Bounds on the spin states of a ligand-bridged chain of ions of spin 1, 1/2 and 1, with a hole

The cluster has seven orbitals and eight electrons, with model parameters in eV:
- ions A and C: orbitals d₁ and d₂ at ε = −9; U = 8, J = 1
- ligands L and M: orbital p at ε = −4; U = 4
- ion B: orbital d₁ at ε = −3; U = 8
Each atom has Σ εᵢnᵢ + U Σ nᵢ↑nᵢ↓, plus Kanamori's (U − 5J/2)nᵢnⱼ − 2J Sᵢ·Sⱼ + J(c†ᵢ↑c†ᵢ↓cⱼ↓cⱼ↑ + h.c.) for each pair of its orbitals. The hopping −t Σσ (c†ᵢσ cⱼσ + h.c.) has t = 0.8 for A(d₁)–L(p), B(d₁)–L(p), B(d₁)–M(p) and C(d₁)–M(p).

E(S) is this finite model's lowest energy with total spin S, measured from −37 eV, the rounded minimum without hopping. Which spin is lowest, and how much of the Hilbert space does a proof need?

Bounds are rounded outwards (lower ones down, upper ones up, after a tiny safety margin that can shift even round values). Differences and percentages come from the printed numbers.

Write n(s) for an atom with n electrons and spin s. The atomic multiplets used below are
- A and C: 1(1/2) at −9; 2(1) at −13; 2(0) at −11; 3(1/2) at −8
- L and M: 0(0) at 0; 1(1/2) at −4; 2(0) at −4
- B: 0(0) at 0; 1(1/2) at −3; 2(0) at 2

Sort the states of spin S into classes by the multiplet on each atom, merging classes that differ by a symmetry of the bond pattern. If a state's parts have lengths xₖ, then ⟨H⟩ ≥ Σ fₖxₖ² − 2Σ τₖₗxₖxₗ, where fₖ is class k's atomic energy and τₖₗ, for l < k, is the norm of the hopping between two classes. So this comparison matrix's lowest eigenvalue bounds E(S) from below. H also conserves the parity of the electron count in each of {A(d₁), L(p), B(d₁), M(p), C(d₁)}, A(d₂) and C(d₂), so each parity sector can have its own matrix, and E(S) is at least the least of their bounds. Numerically a lowest state lies in (even, odd, odd) for S = 0 and 3. There the matrix has 42 classes for S = 0 and three classes for S = 3, of which the table lists the main ones.

class | A L B M C | f | τ to earlier rows, S = 0 | τ to earlier rows, S = 3 | x² at the bound, S = 0 | true weight
1 | 2(1) 2(0) 1(1/2) 1(1/2) 2(1) | 0 | – | – | 0.772 | 0.790
2 | 2(1) 1(1/2) 1(1/2) 2(0) 2(0) | 2 | – | no such state | 0.002 | 0.00001
3 | 2(1) 2(0) 1(1/2) 1(1/2) 2(0) | 2 | – | no such state | 0.003 | 0.002
4 | 2(1) 2(0) 0(0) 2(0) 2(1) | 3 | 1.60 to 1 | no such state | 0.114 | 0.118
5 | 2(1) 2(0) 1(1/2) 2(0) 1(1/2) | 4 | 0.980 to 1, 0.566 to 3 | no such state | 0.032 | 0.020
6 | 2(1) 1(1/2) 2(0) 1(1/2) 2(1) | 5 | 1.13 to 1 | 1.13 to 1 | 0.029 | 0.029
7 | 3(1/2) 1(1/2) 1(1/2) 1(1/2) 2(1) | 5 | 0.800 to 1, 0.800 to 2 | 0.800 to 1 | 0.021 | 0.019
8 | 3(1/2) 1(1/2) 0(0) 2(0) 2(1) | 8 | 1.13 to 4, 1.13 to 7 | no such state | 0.004 | 0.004
9 | 2(1) 1(1/2) 2(0) 2(0) 1(1/2) | 9 | 0.800 to 5, 1.39 to 6 | no such state | 0.001 | 0.0009
10 | 2(1) 2(0) 2(0) 0(0) 2(1) | 9 | 1.13 to 1 | no such state | 0.010 | 0.010
11 | 2(1) 2(0) 2(0) 1(1/2) 1(1/2) | 9 | 0.800 to 5, 0.800 to 10 | no such state | 0.0005 | 0.0004
12 | 3(1/2) 0(0) 1(1/2) 2(0) 2(1) | 9 | 0.980 to 1, 0.566 to 3, 0.800 to 8 | no such state | 0.009 | 0.005
13 | 3(1/2) 1(1/2) 1(1/2) 2(0) 1(1/2) | 9 | 0.800 to 5, 0.980 to 7 | no such state | 0.0009 | 0.0005
14 | 3(1/2) 0(0) 2(0) 1(1/2) 2(1) | 14 | 1.39 to 6, 1.13 to 7, 0.800 to 12 | no such state | 0.001 | 0.0006
the rest | … | … | … | … | 0.001 | 0.0007

With their entries unrounded, the whole matrices' lowest eigenvalues are at least −1.3968 and −0.3584. Next, keep all states below a cut in f. Alone they give an upper bound. Keeping their coupling to the rest, whose own block is replaced by floors from its comparison matrix, gives a lower bound. For S = 0 the cuts keep 4, 12, 43, 165 and 319 of 490 states. The last row is a verified diagonalization, and the others took 3.2 s in all.

method | E(0) | E(1) | E(2) | E(3)
classes by charge alone | ≥ −1.5990 | ≥ −1.5866 | ≥ −1.5509 | ≥ −0.3584
classes by multiplet | ≥ −1.4068 | ≥ −1.4155 | ≥ −1.3954 | ≥ −0.3584
classes by multiplet and parity | ≥ −1.3968 | ≥ −1.4026 | ≥ −1.3863 | ≥ −0.3584
cut at 1 eV | [−1.397, 0.001] | [−1.403, 0.001] | [−1.387, 0.001] | [−0.359, 0.001]
cut at 3 eV | [−1.397, 0.001] | [−1.403, 0.001] | [−1.387, 0.001] | [−0.359, 0.001]
cut at 6 eV | [−1.383, −1.032] | [−1.353, −1.031] | [−1.266, −1.030] | [−0.3584, −0.3583]
cut at 10 eV | [−1.2466, −1.2260] | [−1.2424, −1.2240] | [−1.2302, −1.2198] | [−0.3584, −0.3583]
cut at 16 eV | [−1.2400, −1.2395] | [−1.2368, −1.2364] | [−1.2302, −1.2301] | [−0.3584, −0.3583]
all states | [−1.23995, −1.23994] | [−1.23676, −1.23675] | [−1.23011, −1.23010] | [−0.35833, −0.35832]

For S = 0 the multiplet bound in the sector shown misses the last row's upper end by 0.15686 eV, or 13% of |E(0)|, which measures the gain from hopping. Making the true state's couplings between classes all negative changes nothing, so the slack comes from its parts not attaining the norms and floors. The ground state is a singlet, and the triplet is 3.18 to 3.20 meV higher. Given its upper bound, the rows down to the cut at 16 eV already exclude the other spins shown. Comparing the bounds by multiplet and parity with each other would wrongly favour S = 1.

With every hopping scaled, the bound by multiplet and parity and a numerical eigenvector give these brackets.

factor | E(0) | E(1) | E(2) | E(3) | width/|E(0)|
0.25 | [−0.106, −0.093] | [−0.106, −0.093] | [−0.106, −0.093] | [−0.02389, −0.02388] | 14%
0.5 | [−0.403, −0.356] | [−0.403, −0.355] | [−0.402, −0.354] | [−0.09423, −0.09422] | 13%
1.5 | [−2.728, −2.419] | [−2.759, −2.409] | [−2.687, −2.386] | [−0.75116, −0.75115] | 13%
2 | [−4.276, −3.787] | [−4.361, −3.763] | [−4.173, −3.704] | [−1.23230, −1.23229] | 13%